Adsorbed layer on the square lattice, with a hard core, V₆, V₇, V₈ and V₉

The infinite square lattice consists of the integer points (x, y), with metric R² = x² + y². Each site has an occupation n = 0 or 1, and H = Σ V nᵢnⱼ, counting each pair once, with couplings labelled by symmetry class. No two particles may form a pair of class 1, 2, 3, 4 or 5. The particles model adatoms on the hollow sites of an fcc(100) face, ignoring any lower symmetry of the substrate.

class | R² | example | pairs per site
1 | 1 | (0,0) to (1,0) | 2
2 | 2 | (0,0) to (1,1) | 2
3 | 4 | (0,0) to (2,0) | 2
4 | 5 | (0,0) to (2,1) | 4
5 | 8 | (0,0) to (2,2) | 2
6 | 9 | (0,0) to (3,0) | 2
7 | 10 | (0,0) to (3,1) | 4
8 | 13 | (0,0) to (3,2) | 4
9 | 16 | (−3,0) to (1,0) | 2

Bound the least energy per site E₀ at each coverage θ from 0 to close packing, for (V₆, V₇, V₈, V₉) = (8, −2, 1, 1), (10, 5, −3, 5), (8, 7, −5, 3), (12, 8, 4, 9), (4, 2, 2, 3), (10, 7, 6, 2), (12, 7, 2, 5), (4, 3, 2, −1) and (10, 5, 7, −4).

With spatial averages θ = ⟨n⟩ and P = ⟨nᵢnⱼ⟩, the energy per site is E = 2V₆P₆ + 4V₇P₇ + 4V₈P₈ + 2V₉P₉. An inequality that holds in every state of a small cluster can be averaged over all the cluster's symmetry images. That makes it a linear constraint on these moments in any configuration, periodic or not. Below, a, b, c, … are the values on a cluster's sites, in order, and brackets give the classes of their pairs. Coexisting domains of two structures attain the chord between their points (θ, E). Kanamori's method proves a chord to be E₀ by writing E minus the chord as a sum of nonnegative terms.

For (8, −2, 1, 1), E = 16P₆ − 8P₇ + 4P₈ + 2P₉. A search of periodic cells suggests these structures, with moments (θ, P₆, P₇, P₈, P₉):
I: the empty lattice; (0, 0, 0, 0, 0); E = 0
II: particles only where 3x − y ≡ 0 mod 10 (10-site √10×√10 cell); (1/10, 0, 1/20, 0, 0); E = −2/5
III: particles only where 3x − y ≡ 0 mod 9 (9-site cell); (1/9, 1/18, 1/36, 1/36, 0); E = 7/9

On the 4-site cluster a (0,−1), b (0,0), c (3,0), d (0,1) [ab, ad, bd excluded; bc in class 6; ac, cd in 7], the integer N = a+b−c+d has ⟨N⟩ = 2θ and ⟨N²⟩ = 4θ − 2P₆ − 4P₇, so N(N−1) ≥ 0 gives L₁ = θ − P₆ − 2P₇ ≥ 0.
Chord I–II is exact, as E + 4θ = 4L₁ + 20P₆ + 4P₈ + 2P₉ ≥ 0.
On the 11-site cluster a (0,−1), b (−1,0), c (0,0), d (1,0), e (2,0), f (0,1), g (1,1), k (2,1), l (0,2), m (1,2), o (2,2) [49 pairs excluded; al, be in 6; am, bk in 7; ao, bo in 8], N = a+b+c+d+e+f+g+k+l+m+o has ⟨N⟩ = 11θ and ⟨N²⟩ = 11θ + 4P₆ + 4P₇ + 4P₈, so (N−1)(N−2) ≥ 0 gives L₂ = 1 − 11θ + 2P₆ + 2P₇ + 2P₈ ≥ 0.
On a (0,−1), b (1,−1), c (−1,0), d (0,0), e (1,0), f (2,0), g (−1,1), k (0,1), l (1,1), m (2,1), o (0,2), p (1,2) [58 pairs excluded; ao, bp, cf, gm in 6; ap, bo, cm, fg in 7], N = a+b+c+d+e+f+g+k+l+m+o+p has ⟨N⟩ = 12θ and ⟨N²⟩ = 12θ + 8P₆ + 8P₇, so (N−1)(N−2) ≥ 0 gives L₃ = 1 − 12θ + 4P₆ + 4P₇ ≥ 0.
Chord II–III is exact, as E − (106θ − 11) = 24L₁ + 2L₂ + 9L₃ + 2P₉ ≥ 0.
On a (0,0), b (1,0), c (2,0), d (3,1), e (0,3) [ab, ac, bc, bd, cd excluded; ae in 6; ad, be in 7; ce, de in 8], L₄ = ⟨ad(1−e) + e(1−a)(1−b)(1−c)(1−d)⟩ = θ − P₆ − 2P₈ ≥ 0.
Also 1/9 − θ = (1/9)L₁ + (1/9)L₂ + (1/9)L₄, so III is close-packed.

So at chemical potential μ the ground state has θ = 1/10 for −4 < μ < 106. A linear program at fixed θ also bounds E₀, starting from the range that the one-site moment leaves each term alone (Fréchet's inequalities). The table gives its bound at the θ of II and III as larger clusters are admitted, and the worst gap there, relative to |E| = 7/9 of III.

θ | 1/10 | 1/9 | gap
each term alone (Fréchet) | −4/5 | −8/9 | 214%
plus L on ≤ 4 sites | −2/5 | −4/9 | 157%
plus L on ≤ 5 sites | −2/5 | −4/9 | 157%
plus L on ≤ 11 sites | −2/5 | −2/9 | 129%
plus L on ≤ 12 sites | −2/5 | 7/9 | 0

For (10, 5, −3, 5), E = 20P₆ + 20P₇ − 12P₈ + 10P₉. The candidates are:
I: θ = 0, E = 0
IV: particles only where 3x + 2y ≡ 0 mod 13 (13-site √13×√13 cell); (1/13, 0, 0, 1/26, 0); E = −6/13
V: particles only where 3x − y ≡ 0 mod 11 (11-site cell); (1/11, 0, 1/44, 1/44, 0); E = 2/11
III: θ = 1/9, E = 4/3

Chord I–IV is exact, as E + 6θ = 6L₄ + 26P₆ + 20P₇ + 10P₉ ≥ 0.
On a (1,−1), b (0,0), c (1,0), d (2,0), e (−1,1), f (0,1), g (1,1), k (2,1), l (3,1), m (0,2), o (1,2), p (2,2), r (1,3) [64 pairs excluded; ao, cr, ek, fl in 6; am, ap, bl, br, de, dr, ep, lm in 7; ar, el in 9], N = a+b+c+d+e+f+g+k+l+m+o+p+r has ⟨N⟩ = 13θ and ⟨N²⟩ = 13θ + 8P₆ + 16P₇ + 4P₉, so (N−1)(N−2) ≥ 0 gives L₅ = 1 − 13θ + 4P₆ + 8P₇ + 2P₉ ≥ 0.
On a (0,0), b (1,0), c (2,0), d (3,0), e (0,1), f (3,1), g (0,2), k (3,2), l (0,3), m (1,3), o (2,3), p (3,3), add these lines, whose means follow the arrows:
  a + d + l + p → 4θ
  −(af + am + bl + cp + de + do + gp + kl) → −8P₇
  −(ak + ao + bp + cl + dg + dm + ep + fl) → −8P₈
Over 56 allowed states the least sum is 0, so L₆ = θ − 2P₇ − 2P₈ ≥ 0.
Chord IV–V is exact, as E − (46θ − 4) = 4L₅ + 6L₆ + 4P₆ + 2P₉ ≥ 0.
Chord V–III is exact, as E − (57θ − 5) = 2L₃ + 3L₅ + 6L₆ + 4P₉ ≥ 0.
So θ = 1/13 for −6 < μ < 46 and θ = 1/11 for 46 < μ < 57.

For (8, 7, −5, 3), E = 16P₆ + 28P₇ − 20P₈ + 6P₉. The candidates are:
I: θ = 0, E = 0
IV: θ = 1/13, E = −10/13
VI: particles only where 3x + 2y ≡ 0 mod 12 (12-site cell); (1/12, 0, 0, 1/24, 1/24); E = −7/12
III: θ = 1/9, E = 10/9

Chord I–IV is exact, as E + 10θ = 10L₄ + 26P₆ + 28P₇ + 6P₉ ≥ 0.
Chord IV–VI is exact, as E − (29θ − 3) = 10L₄ + 3L₅ + 14P₆ + 4P₇ ≥ 0.
Chord VI–III is exact, as E − (61θ − 17/3) = (8/3)L₃ + (20/3)L₄ + 3L₅ + (10/3)L₆ ≥ 0.
So θ = 1/13 for −10 < μ < 29 and θ = 1/12 for 29 < μ < 61. At θ = 1/9 the linear program's bound, with Fréchet's inequalities always kept, drops from 10/9 to 5/9 without L₄. No other single L matters there.

For (12, 8, 4, 9), E = 24P₆ + 32P₇ + 16P₈ + 18P₉. The candidates are:
I: θ = 0, E = 0
VII: particles only where 4x − y ≡ 0 mod 15 (15-site cell); (1/15, 0, 0, 0, 0); E = 0
V: θ = 1/11, E = 12/11
II: θ = 1/10, E = 8/5
III: θ = 1/9, E = 8/3

Chord I–VII is exact, as E = 24P₆ + 32P₇ + 16P₈ + 18P₉ ≥ 0.
On a (0,−1), b (1,−1), c (2,−1), d (−1,0), e (0,0), f (1,0), g (2,0), k (3,0), l (−1,1), m (0,1), o (1,1), p (2,1), r (3,1), s (0,2), t (1,2), u (2,2), v (1,3), add:
  v − (a + b + c + d + e + f + g + k + l + m + o + p + r + s + t + u) → −15θ
  as + bt + cu + dg + ek + lp + mr − fv → 6P₆
  ak + at + bs + bu + cd + ct + dp + er + gl + km + lu + rs − (ev + gv) → 10P₇
  ar + au + cl + cs + du + ks → 6P₈
  dk + lr − bv → P₉
  dr + kl − (av + cv) → 0, in a further class 10, with R² = 17
Over 64 allowed states the least sum is −1, so L₇ = 1 − 15θ + 6P₆ + 10P₇ + 6P₈ + P₉ ≥ 0.
On the sites of L₇, add:
  v − (a + b + c + d + e + f + g + k + l + m + o + p + r + s + t + u) → −15θ
  2(dg + ek) + as + bt + cu + lp + mr − fv → 8P₆
  2(ak + cd) + at + bs + bu + ct + dp + er + gl + km + lu + rs − (ev + gv) → 12P₇
  ar + au + cl + cs + du + ks − (dv + kv) → 4P₈
  2dk + lr − bv → 2P₉
  dr + kl − (av + cv) → 0, in class 10
Over 64 allowed states the least sum is −1, so L₈ = 1 − 15θ + 8P₆ + 12P₇ + 4P₈ + 2P₉ ≥ 0.
Chord VII–V is exact, as E − (45θ − 3) = 2L₇ + L₈ + 4P₆ + 14P₉ ≥ 0.
Chord V–II is exact, as E − (56θ − 4) = 4L₆ + 4L₇ + 14P₉ ≥ 0.
On a (−1,0), b (0,0), c (1,0), d (2,0), e (−1,1), f (0,1), g (1,1), k (2,1), l (−1,2), m (0,2), o (1,2), p (2,2) [57 pairs excluded; ad, ek, lp in 6; ak, de, ep, kl in 7; ap, dl in 8], N = a+b+c+d+e+f+g+k+l+m+o+p has ⟨N⟩ = 12θ and ⟨N²⟩ = 12θ + 6P₆ + 8P₇ + 4P₈, so (N−1)(N−2) ≥ 0 gives L₉ = 1 − 12θ + 3P₆ + 4P₇ + 2P₈ ≥ 0.
Chord II–III is exact, as E − (96θ − 8) = 8L₉ + 18P₉ ≥ 0.
So θ = 1/15 for 0 < μ < 45, θ = 1/11 for 45 < μ < 56 and θ = 1/10 for 56 < μ < 96.

For (4, 2, 2, 3), E = 8P₆ + 8P₇ + 8P₈ + 6P₉. The candidates are:
I: θ = 0, E = 0
VII: θ = 1/15, E = 0
II: θ = 1/10, E = 2/5
III: θ = 1/9, E = 8/9

Chord I–VII is exact, as E = 8P₆ + 8P₇ + 8P₈ + 6P₉ ≥ 0.
Chord VII–II is exact, as E − (12θ − 4/5) = (4/5)L₇ + (16/5)P₆ + (16/5)P₈ + (26/5)P₉ ≥ 0.
Chord II–III is exact, as E − (44θ − 4) = 4L₂ + 6P₉ ≥ 0.
So θ = 1/15 for 0 < μ < 12 and θ = 1/10 for 12 < μ < 44.

For (10, 7, 6, 2), E = 20P₆ + 28P₇ + 24P₈ + 4P₉. The candidates are:
I: θ = 0, E = 0
VII: θ = 1/15, E = 0
II: θ = 1/10, E = 7/5
VIII: particles only at (0,0), with periods (3,0), (0,3) (9-site 3×3 cell); (1/9, 1/9, 0, 0, 0); E = 20/9

Chord I–VII is exact, as E = 20P₆ + 28P₇ + 24P₈ + 4P₉ ≥ 0.
Chord VII–II is exact, as E − (42θ − 14/5) = (14/5)L₇ + (16/5)P₆ + (36/5)P₈ + (6/5)P₉ ≥ 0.
Chord II–VIII is exact, as E − (74θ − 6) = 4L₂ + 2L₇ + 4P₈ + 2P₉ ≥ 0.
So θ = 1/15 for 0 < μ < 42 and θ = 1/10 for 42 < μ < 74.

For (12, 7, 2, 5), E = 24P₆ + 28P₇ + 8P₈ + 10P₉. The candidates are:
I: θ = 0, E = 0
VII: θ = 1/15, E = 0
IV: θ = 1/13, E = 4/13
V: θ = 1/11, E = 9/11
II: θ = 1/10, E = 7/5
III: θ = 1/9, E = 7/3

Chord I–VII is exact, as E = 24P₆ + 28P₇ + 8P₈ + 10P₉ ≥ 0.
Chord VII–IV is exact, as E − (30θ − 2) = 2L₈ + 8P₆ + 4P₇ + 6P₉ ≥ 0.
Chord IV–V is exact, as E − ((73/2)θ − 5/2) = (1/2)L₅ + 2L₈ + 6P₆ + 5P₉ ≥ 0.
Chord V–II is exact, as E − (64θ − 5) = 3L₃ + 2L₆ + 2L₇ + 8P₉ ≥ 0.
Chord II–III is exact, as E − (84θ − 7) = 3L₃ + 4L₉ + 10P₉ ≥ 0.
So θ = 1/15 for 0 < μ < 30, θ = 1/13 for 30 < μ < 73/2, θ = 1/11 for 73/2 < μ < 64 and θ = 1/10 for 64 < μ < 84.

For (4, 3, 2, −1), E = 8P₆ + 12P₇ + 8P₈ − 2P₉. The candidates are:
I: θ = 0, E = 0
IX: particles only at (0,0), with periods (4,0), (0,4) (16-site 4×4 cell); (1/16, 0, 0, 0, 1/16); E = −1/8
X: particles only where 3x − y ≡ 0 mod 12 (12-site cell); (1/12, 0, 1/48, 0, 1/24); E = 1/6
VIII: θ = 1/9, E = 8/9

On a (0,−1), b (−3,0), c (0,0), d (1,0), e (0,1) [ac, ad, ae, cd, ce, de excluded; bc in 6; ab, be in 7; bd in 9], L₁₀ = ⟨b(1−a)(1−c)(1−d)(1−e)⟩ = θ − P₆ − 2P₇ − P₉ ≥ 0.
Chord I–IX is exact, as E + 2θ = 2L₁₀ + 10P₆ + 16P₇ + 8P₈ ≥ 0.
On a (−1,−1), b (0,−1), c (1,−1), d (2,−1), e (−1,0), f (0,0), g (1,0), k (2,0), l (3,0), m (−1,1), o (0,1), p (1,1), r (2,1), s (−1,2), t (0,2), u (1,2), v (2,2), w (0,3), add:
  l + w − 2(a + b + c + d + e + f + g + k + m + o + p + r + s + t + u + v) → −30θ
  2(ad + as + bt + cu + dv + ek + mr + sv) + fl + fw → 18P₆
  3(bl + ew) + 2(ak + at + bs + bu + ct + cv + de + du + er + km + mv + rs) − (gw + lo) → 28P₇
  2(ar + au + bv + cs + dm + dt + ev + ks) − (kw + lt) → 14P₈
  −(bw + el) → −2P₉
  al + aw − (cw + lm) → 0, in class 10
  2(av + ds) − 4lw → 0, in a further class 11, with R² = 18
Over 91 allowed states the least sum is −2, so L₁₁ = 1 − 15θ + 9P₆ + 14P₇ + 7P₈ − P₉ ≥ 0.
Chord IX–X is exact, as E − (14θ − 1) = L₁₀ + L₁₁ + P₈ ≥ 0.
On a (0,−1), b (1,−1), c (2,−1), d (−1,0), e (0,0), f (1,0), g (2,0), k (−1,1), l (0,1), m (1,1), o (2,1), p (0,2), r (1,2), s (2,2) [74 pairs excluded; ap, br, cs, dg, ko in 6; ar, bp, bs, cd, cr, do, gk, ks in 7; as, ck, cp, ds in 8], N = a+b+c+d+e+f+g+k+l+m+o+p+r+s has ⟨N⟩ = 14θ and ⟨N²⟩ = 14θ + 10P₆ + 16P₇ + 8P₈, so (N−1)(N−2) ≥ 0 gives L₁₂ = 1 − 14θ + 5P₆ + 8P₇ + 4P₈ ≥ 0.
Chord X–VIII is exact, as E − (26θ − 2) = 2L₁₀ + 2L₁₂ ≥ 0.
So θ = 1/16 for −2 < μ < 14 and θ = 1/12 for 14 < μ < 26. At θ = 1/9 the linear program's bound drops from 8/9 to 2/3 without L₁₀. No other single L matters there.

For (10, 5, 7, −4), E = 20P₆ + 20P₇ + 28P₈ − 8P₉. The candidates are:
I: θ = 0, E = 0
IX: θ = 1/16, E = −1/2
X: θ = 1/12, E = 1/12
II: θ = 1/10, E = 1
VIII: θ = 1/9, E = 20/9

Chord I–IX is exact, as E + 8θ = 8L₁₀ + 28P₆ + 36P₇ + 28P₈ ≥ 0.
Chord IX–X is exact, as E − (28θ − 9/4) = (23/4)L₁₀ + (9/4)L₁₁ + (11/2)P₆ + (49/4)P₈ ≥ 0.
Chord X–II is exact, as E − (55θ − 9/2) = 8L₁₀ + (9/2)L₁₂ + (11/2)P₆ + 10P₈ ≥ 0.
Chord II–VIII is exact, as E − (110θ − 10) = (22/3)L₂ + 8L₁₀ + (8/3)L₁₂ + (8/3)P₈ ≥ 0.
So θ = 1/16 for −8 < μ < 28, θ = 1/12 for 28 < μ < 55 and θ = 1/10 for 55 < μ < 110. At θ = 1/9 the linear program's bound drops from 20/9 to 4/3 without L₁₀. No other single L matters there.

The searches whose results were kept took 1 s, with candidate clusters and inequalities already listed.